The mixture A₆B₄ in a three-dimensional trap, with Gaussian forces

Six bosons A of mass 1 and four bosons B of mass 2 move in ℝ³, each with p²/2m + ½mx² (ħ = ω = 1). A pair at distance r has V = −0.2 exp(−r²/2.25) for AA, V = −0.8 exp(−r²/2.25) for AB and V = 0 for BB. E is the ground-state energy.

Bounds, including those on the pairs' levels, are rounded outwards (lower ones down, upper ones up). The gap and percentages come from the printed numbers.

The total mass is 6 + 8 = 14. Post's identity makes H − 3/2 a sum of pair terms ½wp² + ½kr² + V, with k = mm′/14 and w = (m + m′)²/(14mm′). Bazley's projection certifies their levels.
pair | number | k | w | √(wk) | first order | level ≥
AA | 15 | 1/14 | 2/7 | 0.14286 | 0.2143 − 0.0770 | 0.1294
AB | 24 | 1/7 | 9/28 | 0.21429 | 0.3214 − 0.3718 | −0.1222
BB | 6 | 2/7 | 2/7 | 0.2857 | 0.4286 + 0 | 0.4285
So E ≥ 1.5 + 15 × 0.1294 − 24 × 0.1222 + 6 × 0.4285 = 3.0792.

The internal kinetic energy of A₆ and B₄ can be reshared, since any normalized mix of pᵢ − P/N, pⱼ − P′/N′ and two species' relative momentum is conjugate to r, with P and P′ their total momenta. A share s from N bosons of total mass M gives like pairs w = 4s/M, and n unlike pairs √w = Σ√(s(N − 1)²/Mn) + √((M + M′)²/14MM′n). A gives 0.31 (was 3/7) to AA and 0.69 (was 4/7) to AB; B gives 0.69 (was 3/7) to AB and 0.31 (was 4/7) to BB (0.26 s to optimize).
pair | w, rounded down | √(wk) | first order | level ≥
AA | 0.31 × 2/3 ≥ 0.20666 | 0.121497 | 0.1822 − 0.0860 | 0.0872
AB | [√(0.69 × 25/144) + √(0.69 × 3/64) + √(7/576)]² ≥ 0.40474 | 0.24046 | 0.3607 − 0.3461 | −0.0530
BB | 0.31 × 1/2 ≥ 0.15500 | 0.21044 | 0.3157 + 0 | 0.3156
Now E ≥ 1.5 + 15 × 0.0872 − 24 × 0.0530 + 6 × 0.3156 = 3.4296.

From above take exp(−½Σar²), with a = 0.098 for AA, 0.25 for AB and 0.31 for BB. A pair has ⟨r²⟩ = (3/2)R and ⟨exp(−r²/2.25)⟩ = (1 + R/2.25)^(−3/2), where R is its resistance in a network of conductances a. Modes within A have stiffness 6 × 0.098 + 4 × 0.25 = 1.588 and within B have stiffness 6 × 0.25 + 4 × 0.31 = 2.74. Energies are rounded up.
pair | R | (3/4)a(1/m + 1/m′) | (3/4)kR | ⟨V⟩ | all such pairs
AA | 2/1.588 ≈ 1.25945 | 0.14700 | 0.06748 | −0.10267 | 1.67715
AB | (5/6)/1.588 + (3/4)/2.74 + 1/6.000 ≈ 0.96516 | 0.28125 | 0.10341 | −0.46833 | −2.00808
BB | 2/2.74 ≈ 0.72993 | 0.23250 | 0.15642 | 0 | 2.33352
With the centre of mass, E ≤ 3.5026.

So 3.4296 ≤ E ≤ 3.5026. The gap 0.0730 is 0.57% of the trial state's Σ|⟨V⟩| = 12.8, and resharing closed 83% of Post's. Gaussians of the unrounded widths overshoot the reshared levels by totals of 0.0102 for AA, 0.0622 for AB and 0.0005 for BB, leaving 0.0001 for the trial state's extra kinetic energy and rounding. Without the trap this state has internal energy −2.429 or less, so some of the atoms bind by themselves.

Changing only AB gives:
V for AB | A's share to AB | Post | reshared | upper
0.8 exp(−r²/2.25) | 0.23 | 20.488 | 21.027 | 21.805
−0.4 exp(−r²/2.25) | 0.6 | 8.788 | 8.859 | 8.901
−1.6 exp(−r²/2.25) | 0.79 | −9.804 | −8.539 | −8.433